CO₃²⁹⁺ as an irregular cluster: a lower bound from the local energy, built term by term

An electron moves around these fixed nuclei, with positions (x, y, z) in bohr:
  1: charge 6 at (0.07, −0.11, 0.02)
  2: charge 8 at (−0.02, −0.04, −0.03)
  3: charge 8 at (−0.14, 0.01, 0.02)
  4: charge 8 at (0.12, 0.06, 0)
E is the ground-state energy. In atomic units, without the constant repulsion between the nuclei, H = −∇²/2 + V, where V is the sum over the nuclei of −(charge)/(distance from the nucleus). Write Δ for ∇².
A variational calculation with many Gaussians gives E ≈ −172.5 (computed). The task is to prove a lower bound without a basis set.

Terms that are alike share a coefficient, and are written as sums:
  Σ is over all the nuclei
  Σ_A is over nucleus 1
  Σ_B is over nucleus 2
  Σ_C is over nucleus 3
  Σ_D is over nucleus 4
  Σ_K is over the pair (1, 2), 0.12 apart
  Σ_L is over the pair (2, 3), 0.14 apart
  Σ_M is over the pair (2, 4), 0.17 apart
  Σ_N is over the pair (1, 4), 0.18 apart
Inside a sum, a is the electron's distance from the first nucleus and b from the second. So |∇a| = 1 and Δa = 2/a, and c = ∇a·∇b is the cosine of the angle between the directions to the two nuclei. Also r² = x² + y² + z².

The local energy of φ = exp(−S) is
  W = Hφ/φ = V + ΔS/2 − |∇S|²/2.
For any state ψ, integration by parts gives ⟨ψ|H − W|ψ⟩ = ∫|∇ψ − ψ∇φ/φ|²/2 ≥ 0, so E ≥ inf W (Barta's inequality). Here S must be finite inside the region. It may have cusps, but no kink across a surface, which would add a delta function to W. W is concave in the coefficients of S, so optimizing them is a convex problem with one constraint for each configuration, and only a few constraints are active. Adding a multiple of f to S changes W at the rate Δf/2 − ∇S·∇f. It can raise the best bound by at most its coefficient times the sum of these rates, weighted by the active constraints' Lagrange multipliers. Limits are for ε → 0⁺. Where W diverges, the constraint is that its leading coefficient is not negative, and the rates are those of that coefficient. The rates use the printed coefficients. Multipliers and optimized values are only computed. The multipliers add up to 1, apart from those where W diverges, and negligible ones are left out. “Proved” means that W ≥ the bound was verified for all configurations by interval arithmetic on boxes, with 1/r as a coordinate far away, and with each pole bounded through its coefficient. Proved bounds are rounded down, and the gaps and their percentages come from the bounds and E as printed.

Start with S = α Σ_A(a) + β Σ_B(a) + γ Σ_C(a) + δ Σ_D(a), a product of orbitals on all the nuclei. W's poles at the nuclei must not be negative, so α ≥ 6, β ≥ 8, γ ≥ 8 and δ ≥ 8. But far away all the ∇a are parallel, so |∇S|² tends to at least 900, and the best bound is only −450. S needs each cusp only near its own nucleus.

Each new term comes from a scan of simple ones, with additive constants sized from the variational calculation. Every candidate in turn is added, with all the coefficients roughly optimized, and one is picked by how close its bound comes to the computed E, with a penalty for a long formula. The other candidates shown are sampled afterwards, favouring those that gain, but leaving out any that beat it or nearly tie. Pairs of the candidates shown are tried too, though some may be skipped. A pair is kept only if it looks clearly better than those tried that include the term picked and have no tiny coefficient. The search also tries dropping a term that it added earlier, or changing any additive constant in it. These tries are reported only when they are adopted.

Round 1. About 400 candidates are tried for a term ηf, including these:
  f = Σ_B(ln(0.3 + a)), Δf = Σ_B(2/(a(0.3 + a)) − 1/(0.3 + a)²).
  f = ln(0.03 + r²), Δf = 6/(0.03 + r²) − 4r²/(0.03 + r²)².
  f = ln(Σ(exp(−6a))), for which, with m for the sum, ∇m = Σ((−6 exp(−6a))∇a), Δm = Σ((36 − 12/a) exp(−6a)) and Δf = Δm/m − |∇m|²/m².
  f = xy/√(0.03 + r²), Δf = 3r²xy/((0.03 + r²)²√(0.03 + r²)) − 7xy/((0.03 + r²)√(0.03 + r²)).
  f = ln(Σ_A(exp(−8a)) + 2 Σ_B(exp(−8a)) + Σ_C(exp(−8a)) + Σ_D(exp(−8a))).
  f = Σ_N(ln(a² + b²)), Δf = Σ_N(12/(a² + b²) − 4a²/(a² + b²)² − 4b²/(a² + b²)² − 8abc/(a² + b²)²).
  f = Σ_K(1/(0.03 + ab)), Δf = Σ_K(−2a/(b(0.03 + ab)²) − 2b/(a(0.03 + ab)²) − 2c/(0.03 + ab)² + 2a²/(0.03 + ab)³ + 2b²/(0.03 + ab)³ + 4abc/(0.03 + ab)³).
With all the coefficients optimized again:
  f | best η | bound
  Σ_B(ln(0.3 + a)) | 7.8 | −270
  ln(0.03 + r²) | no gain (meaning under about 1% of what is left to gain)
  ln(Σ(exp(−6a))) | −2.6 | −182
  xy/√(0.03 + r²) | no gain
  ln(Σ_A(exp(−8a)) + 2 Σ_B(exp(−8a)) + Σ_C(exp(−8a)) + Σ_D(exp(−8a))) | −1.7 | −179
  Σ_N(ln(a² + b²)) | no gain
  Σ_K(1/(0.03 + ab)) | −0.053 | −295
Keep ln(Σ_A(exp(−8a)) + 2 Σ_B(exp(−8a)) + Σ_C(exp(−8a)) + Σ_D(exp(−8a))), so that S = α Σ_A(a) + β Σ_B(a) + γ Σ_C(a) + δ Σ_D(a) + η ln(Σ_A(exp(−8a)) + 2 Σ_B(exp(−8a)) + Σ_C(exp(−8a)) + Σ_D(exp(−8a))).
With η = −1.75, δ = 1, γ = 1, β = −0.6 and α = 0.6, E ≥ −179.1 is proved, which leaves a gap of 6.6 to the computed E.
At the optimum, the active constraints are:
  (1) (0.054, −0.047, −0.079), 0.089 from nucleus 2: multiplier 0.69
  (2) (−0.161, −0.015, −0.008), 0.043 from nucleus 3: multiplier 0.26
  (3) (0, −0.02, 0.06), 0.094 from nucleus 2: multiplier 0.05

Round 2. About 330 candidates are tried for a term ζf, including these:
  f = x²/√(0.03 + r²), Δf = −7x²/((0.03 + r²)√(0.03 + r²)) + 3r²x²/((0.03 + r²)²√(0.03 + r²)) + 2/√(0.03 + r²).
  f = ln(0.03 Σ_A(exp(−6a)) + Σ_B(exp(−6a)) + Σ_C(exp(−6a)) + Σ_D(exp(−6a))).
  f = Σ_M((a − b)⁴), Δf = Σ_M(8(a − b)³/a − 8(a − b)³/b + 24(1 − c)(a − b)²).
  f = Σ_B(√(0.03 + a²)), Δf = Σ_B(3/√(0.03 + a²) − a²/((0.03 + a²)√(0.03 + a²))).
  f = ln(0.1 Σ_A(exp(−6a)) + Σ_B(exp(−6a)) + Σ_C(exp(−6a)) + Σ_D(exp(−6a))).
With all the coefficients optimized again:
  f | rates at (1), (2), (3) | weighted sum | best ζ | bound
  x²/√(0.03 + r²) | 1.2, −14, 5.4 | −2.5 | −0.099 | −178.8
  ln(0.03 Σ_A(exp(−6a)) + Σ_B(exp(−6a)) + Σ_C(exp(−6a)) + Σ_D(exp(−6a))) | 5.2, −24, −7.1 | −3.0 | −0.45 | −178.0
  Σ_M((a − b)⁴) | 0.045, −0.041, 0.044 | 0.023 | no gain
  Σ_B(√(0.03 + a²)) | 2.5, −0.93, 2.7 | 1.6 | 1.9 | −176.4
  ln(0.1 Σ_A(exp(−6a)) + Σ_B(exp(−6a)) + Σ_C(exp(−6a)) + Σ_D(exp(−6a))) | 5.2, −23, −6.9 | −2.7 | −0.52 | −178.0
Keep Σ_B(√(0.03 + a²)), so that S = α Σ_A(a) + β Σ_B(a) + γ Σ_C(a) + δ Σ_D(a) + η ln(Σ_A(exp(−8a)) + 2 Σ_B(exp(−8a)) + Σ_C(exp(−8a)) + Σ_D(exp(−8a))) + ζ Σ_B(√(0.03 + a²)).
With ζ = 1.9, η = −1.8, δ = 0.9, γ = 0.97, β = −1.7 and α = 0.5, E ≥ −176.5 is proved, which leaves a gap of 4.0.
At the optimum, the active constraints are:
  (1) (0.005, −0.024, 0.035), 0.071 from nucleus 2: multiplier 0.41
  (2) (−0.194, −0.011, 0.005), 0.060 from nucleus 3: multiplier 0.23
  (3) (0.17, 0.05, −0.06), 0.079 from nucleus 4: multiplier 0.19
  (4) (0.08, −0.03, −0.08), 0.11 from nucleus 2: multiplier 0.11
  (5) (−0.01, −0.07, −0.03), 0.032 from nucleus 2: multiplier 0.06

Round 3. About 320 candidates are tried for a term κf, including these:
  f = Σ_A(ln(0.03 + a)), Δf = Σ_A(2/(a(0.03 + a)) − 1/(0.03 + a)²).
  f = Σ_A(1/(0.003 + a²)), Δf = Σ_A(8a²/(0.003 + a²)³ − 6/(0.003 + a²)²).
  f = Σ_N(ln(0.03 + (a − b)²)), Δf = Σ_N(4(a − b)/(a(0.03 + (a − b)²)) − 4(a − b)/(b(0.03 + (a − b)²)) + 4(1 − c)/(0.03 + (a − b)²) + 8(a − b)²(c − 1)/(0.03 + (a − b)²)²).
  f = ln(Σ(1/(0.2 + a)²)), for which, with m for the sum, ∇m = Σ((−2/(0.2 + a)³)∇a), Δm = Σ(6/(0.2 + a)⁴ − 4/(a(0.2 + a)³)) and Δf = Δm/m − |∇m|²/m².
  f = Σ_K(ln(0.03 + (a − b)²)), Δf = Σ_K(4(a − b)/(a(0.03 + (a − b)²)) − 4(a − b)/(b(0.03 + (a − b)²)) + 4(1 − c)/(0.03 + (a − b)²) + 8(a − b)²(c − 1)/(0.03 + (a − b)²)²).
  f = 1/Σ(a), for which, with m for the sum, ∇m = Σ((1)∇a), Δm = Σ(2/a) and Δf = 2|∇m|²/m³ − Δm/m².
  f = Σ_M(1/(a² + b²)), Δf = Σ_M(−12/(a² + b²)² + 8a²/(a² + b²)³ + 8b²/(a² + b²)³ + 16abc/(a² + b²)³).
With all the coefficients optimized again:
  f | rates at (1), (2), (3), (4), (5) | weighted sum | best κ | bound
  Σ_A(ln(0.03 + a)) | 27, −38, −37, −17, 65 | −2.7 | −0.020 | −176.3
  Σ_A(1/(0.003 + a²)) | 2700, 1300, 2700, 5900, −2300 | 2400 | 0.00018 | −176.1
  Σ_N(ln(0.03 + (a − b)²)) | 53, 4.5, −28, 65, −38 | 22 | 0.0083 | −176.3
  ln(Σ(1/(0.2 + a)²)) | −15, 28, 35, 17, −74 | 4.4 | 0.20 | −175.7
  Σ_K(ln(0.03 + (a − b)²)) | 55, −6.2, 11, 36, 23 | 29 | 0.049 | −175.6
  1/Σ(a) | −97, 65, 62, 38, −110 | −15 | no gain
  Σ_M(1/(a² + b²)) | −2110, 873, 2750, 1160, 1120 | 53 | no gain
Keep Σ_K(ln(0.03 + (a − b)²)), so that S = α Σ_A(a) + β Σ_B(a) + γ Σ_C(a) + δ Σ_D(a) + η ln(Σ_A(exp(−8a)) + 2 Σ_B(exp(−8a)) + Σ_C(exp(−8a)) + Σ_D(exp(−8a))) + ζ Σ_B(√(0.03 + a²)) + κ Σ_K(ln(0.03 + (a − b)²)).
With κ = 0.05, ζ = 1.5, η = −1.8, δ = 0.85, γ = 0.97, β = −1.4 and α = 0.35, E ≥ −175.7 is proved, which leaves a gap of 3.2.
At the optimum, the active constraints are:
  (1) (0.054, −0.015, 0.088), 0.12 from nucleus 1: multiplier 0.55
  (2) (−0.176, −0.011, −0.013), 0.053 from nucleus 3: multiplier 0.16
  (3) (−0.029, −0.057, −0.052), 0.029 from nucleus 2: multiplier 0.14
  (4) (0.125, −0.034, −0.06), 0.11 from nucleus 4: multiplier 0.13
  (5) (−0.01, 0, 0.03), 0.073 from nucleus 2: multiplier 0.02

Round 4. About 310 candidates are tried for a term νf, including these:
  f = Σ_L((a − b)²/(a + b)²), Δf = Σ_L(4(a − b)/(a(a + b)²) − 4(a − b)/(b(a + b)²) + 4(1 − c)/(a + b)² − 4(a − b)²/(a(a + b)³) − 4(a − b)²/(b(a + b)³) + 12(1 + c)(a − b)²/(a + b)⁴).
  f = Σ_N(ab/(0.03 + a + b)), Δf = Σ_N(2a/(b(0.03 + a + b)) + 2b/(a(0.03 + a + b)) + 2c/(0.03 + a + b) − 2a(2 + c)/(0.03 + a + b)² − 2b(2 + c)/(0.03 + a + b)² + 4ab(1 + c)/(0.03 + a + b)³).
  f = Σ_K(a/(0.3 + b)), Δf = Σ_K(2/(a(0.3 + b)) − 2a/(b(0.3 + b)²) − 2c/(0.3 + b)² + 2a/(0.3 + b)³).
  f = ln(Σ_A(exp(−10a)) + 0.03 Σ_B(exp(−10a)) + Σ_C(exp(−10a)) + Σ_D(exp(−10a))).
  f = Σ_A(√(0.01 + a²)), Δf = Σ_A(3/√(0.01 + a²) − a²/((0.01 + a²)√(0.01 + a²))).
  f = Σ_L((a − b)³), Δf = Σ_L(−6a²/b + 30a + 6b²/a − 30b − 12ac + 12bc).
  f = x/√(0.03 + r²), Δf = 3r²x/((0.03 + r²)²√(0.03 + r²)) − 5x/((0.03 + r²)√(0.03 + r²)).
With all the coefficients optimized again:
  f | rates at (1), (2), (3), (4), (5) | weighted sum | best ν | bound
  Σ_L((a − b)²/(a + b)²) | 11, 14, −120, 5.8, 48 | −6.8 | no gain
  Σ_N(ab/(0.03 + a + b)) | −0.66, −4.8, −0.76, −1.1, 1.3 | −1.4 | −0.95 | −174.9
  Σ_K(a/(0.3 + b)) | 4.4, −13, −22, 2.1, 2.5 | −2.4 | −0.17 | −175.4
  ln(Σ_A(exp(−10a)) + 0.03 Σ_B(exp(−10a)) + Σ_C(exp(−10a)) + Σ_D(exp(−10a))) | 17, −30, 20, 16, −12 | 9.2 | 0.036 | −175.5
  Σ_A(√(0.01 + a²)) | 2.6, −7.7, 2.7, 1.8, 3.7 | 0.88 | 0.87 | −175.0
  Σ_L((a − b)³) | −0.13, −0.11, 0.42, 0.18, −0.31 | −0.013 | no gain
  x/√(0.03 + r²) | −21, 46, 26, −44, 4.4 | −6.2 | −0.17 | −175.2
Keep Σ_N(ab/(0.03 + a + b)), so that S = α Σ_A(a) + β Σ_B(a) + γ Σ_C(a) + δ Σ_D(a) + η ln(Σ_A(exp(−8a)) + 2 Σ_B(exp(−8a)) + Σ_C(exp(−8a)) + Σ_D(exp(−8a))) + ζ Σ_B(√(0.03 + a²)) + κ Σ_K(ln(0.03 + (a − b)²)) + ν Σ_N(ab/(0.03 + a + b)).
With ν = −1, κ = 0.06, ζ = 1.9, η = −1.832, δ = 1.03, γ = 0.83, β = −1.56 and α = 0.43, E ≥ −175 is proved, which leaves a gap of 2.5.
At the optimum, the active constraints are:
  (1) (0.042, −0.028, 0.111), 0.13 from nucleus 1: multiplier 0.42
  (2) (−0.047, −0.071, −0.013), 0.044 from nucleus 2: multiplier 0.25
  (3) (0.162, 0.065, −0.029), 0.051 from nucleus 4: multiplier 0.16
  (4) (−0.02, 0.04, −0.02), 0.081 from nucleus 2: multiplier 0.13
  (5) (0.048, −0.143, −0.003), 0.046 from nucleus 1: multiplier 0.03
  (6) (−0.17, −0.03, −0.02), 0.064 from nucleus 3: multiplier 0.01

Round 5. About 290 candidates are tried for a term τf, including these:
  f = Σ_N(1/(a + b)), Δf = Σ_N(−2/(a(a + b)²) − 2/(b(a + b)²) + 4(1 + c)/(a + b)³).
  f = z/(0.01 + r²)², Δf = 24r²z/(0.01 + r²)⁴ − 20z/(0.01 + r²)³.
  f = z/(0.03 + r²)², Δf = 24r²z/(0.03 + r²)⁴ − 20z/(0.03 + r²)³.
  f = Σ_N(ln(a + b)), Δf = Σ_N(2/(a(a + b)) + 2/(b(a + b)) − 2(1 + c)/(a + b)²).
With all the coefficients optimized again:
  f | rates at (1), (2), (3), (4), (5), (6) | weighted sum | best τ | bound
  Σ_N(1/(a + b)) | 120, 80, 210, 42, 120, 74 | 110 | 0.0075 | −174.29
  z/(0.01 + r²)² | 750, −330, −760, 71000, 1100, 230 | 9400 | no gain
  z/(0.03 + r²)² | −6400, 160, 600, 5500, 540, 750 | −1800 | −0.000076 | −174.79
  Σ_N(ln(a + b)) | −19, −14, −29, 0.037, −3.3, −36 | −17 | −0.049 | −174.34
Keep Σ_N(1/(a + b)), so that S = α Σ_A(a) + β Σ_B(a) + γ Σ_C(a) + δ Σ_D(a) + η ln(Σ_A(exp(−8a)) + 2 Σ_B(exp(−8a)) + Σ_C(exp(−8a)) + Σ_D(exp(−8a))) + ζ Σ_B(√(0.03 + a²)) + κ Σ_K(ln(0.03 + (a − b)²)) + ν Σ_N(ab/(0.03 + a + b)) + τ Σ_N(1/(a + b)).
With τ = 0.008, ν = −0.9, κ = 0.053, ζ = 1.8, η = −1.853, δ = 1.04, γ = 0.96, β = −1.69 and α = 0.46, E ≥ −174.37 is proved, which leaves a gap of 1.9.
At the optimum, the active constraints with the largest multipliers, apart from those where W diverges, are:
  (1) (0.04, −0.02, 0.11), 0.13 from nucleus 1: multiplier 0.46
  (2) (−0.19, −0.03, −0.02), 0.075 from nucleus 3: multiplier 0.19
  (3) (0.006, 0.038, −0.046), 0.084 from nucleus 2: multiplier 0.14
  (4) (−0.028, −0.071, −0.035), 0.032 from nucleus 2: multiplier 0.13

Round 6. About 290 candidates are tried for a term ξf, including these:
  f = 1/Σ(1/(0.05 + a)), for which, with m for the sum, ∇m = Σ((−1/(0.05 + a)²)∇a), Δm = Σ(2/(0.05 + a)³ − 2/(a(0.05 + a)²)) and Δf = 2|∇m|²/m³ − Δm/m².
  f = Σ_C(√(0.01 + a²)), Δf = Σ_C(3/√(0.01 + a²) − a²/((0.01 + a²)√(0.01 + a²))).
  f = Σ_D(ln(0.03 + a)), Δf = Σ_D(2/(a(0.03 + a)) − 1/(0.03 + a)²).
  f = y²/(0.03 + r²)², Δf = 2/(0.03 + r²)² − 28y²/(0.03 + r²)³ + 24r²y²/(0.03 + r²)⁴.
  f = Σ_M((a − b)⁴).
  f = Σ_N(1/(a² + b²)), Δf = Σ_N(−12/(a² + b²)² + 8a²/(a² + b²)³ + 8b²/(a² + b²)³ + 16abc/(a² + b²)³).
  f = Σ_A(a²/(0.3 + a)), Δf = Σ_A(6/(0.3 + a) − 6a/(0.3 + a)² + 2a²/(0.3 + a)³).
With all the coefficients optimized again:
  f | best ξ | bound
  1/Σ(1/(0.05 + a)) | 0.28 | −174.27
  Σ_C(√(0.01 + a²)) | 0.65 | −173.92
  Σ_D(ln(0.03 + a)) | 0.0037 | −174.25
  y²/(0.03 + r²)² | no gain
  Σ_M((a − b)⁴) | −1.7 | −174.21
  Σ_N(1/(a² + b²)) | 0.000062 | −174.27
  Σ_A(a²/(0.3 + a)) | 0.12 | −174.27
Keep Σ_C(√(0.01 + a²)), so that S = α Σ_A(a) + β Σ_B(a) + γ Σ_C(a) + δ Σ_D(a) + η ln(Σ_A(exp(−8a)) + 2 Σ_B(exp(−8a)) + Σ_C(exp(−8a)) + Σ_D(exp(−8a))) + ζ Σ_B(√(0.03 + a²)) + κ Σ_K(ln(0.03 + (a − b)²)) + ν Σ_N(ab/(0.03 + a + b)) + τ Σ_N(1/(a + b)) + ξ Σ_C(√(0.01 + a²)).
With ξ = 0.6, τ = 0.009, ν = −0.92, κ = 0.054, ζ = 1.75, η = −1.85, δ = 1.09, γ = 0.41, β = −1.665 and α = 0.51, E ≥ −173.99 is proved, which leaves a gap of 1.5.

In all, S = 0.51 Σ_A(a) − 1.665 Σ_B(a) + 0.41 Σ_C(a) + 1.09 Σ_D(a) − 1.85 ln(Σ_A(exp(−8a)) + 2 Σ_B(exp(−8a)) + Σ_C(exp(−8a)) + Σ_D(exp(−8a))) + 1.75 Σ_B(√(0.03 + a²)) + 0.054 Σ_K(ln(0.03 + (a − b)²)) − 0.92 Σ_N(ab/(0.03 + a + b)) + 0.009 Σ_N(1/(a + b)) + 0.6 Σ_C(√(0.01 + a²))
gives E ≥ −173.99. The gap is 0.86% of the binding energy, −E.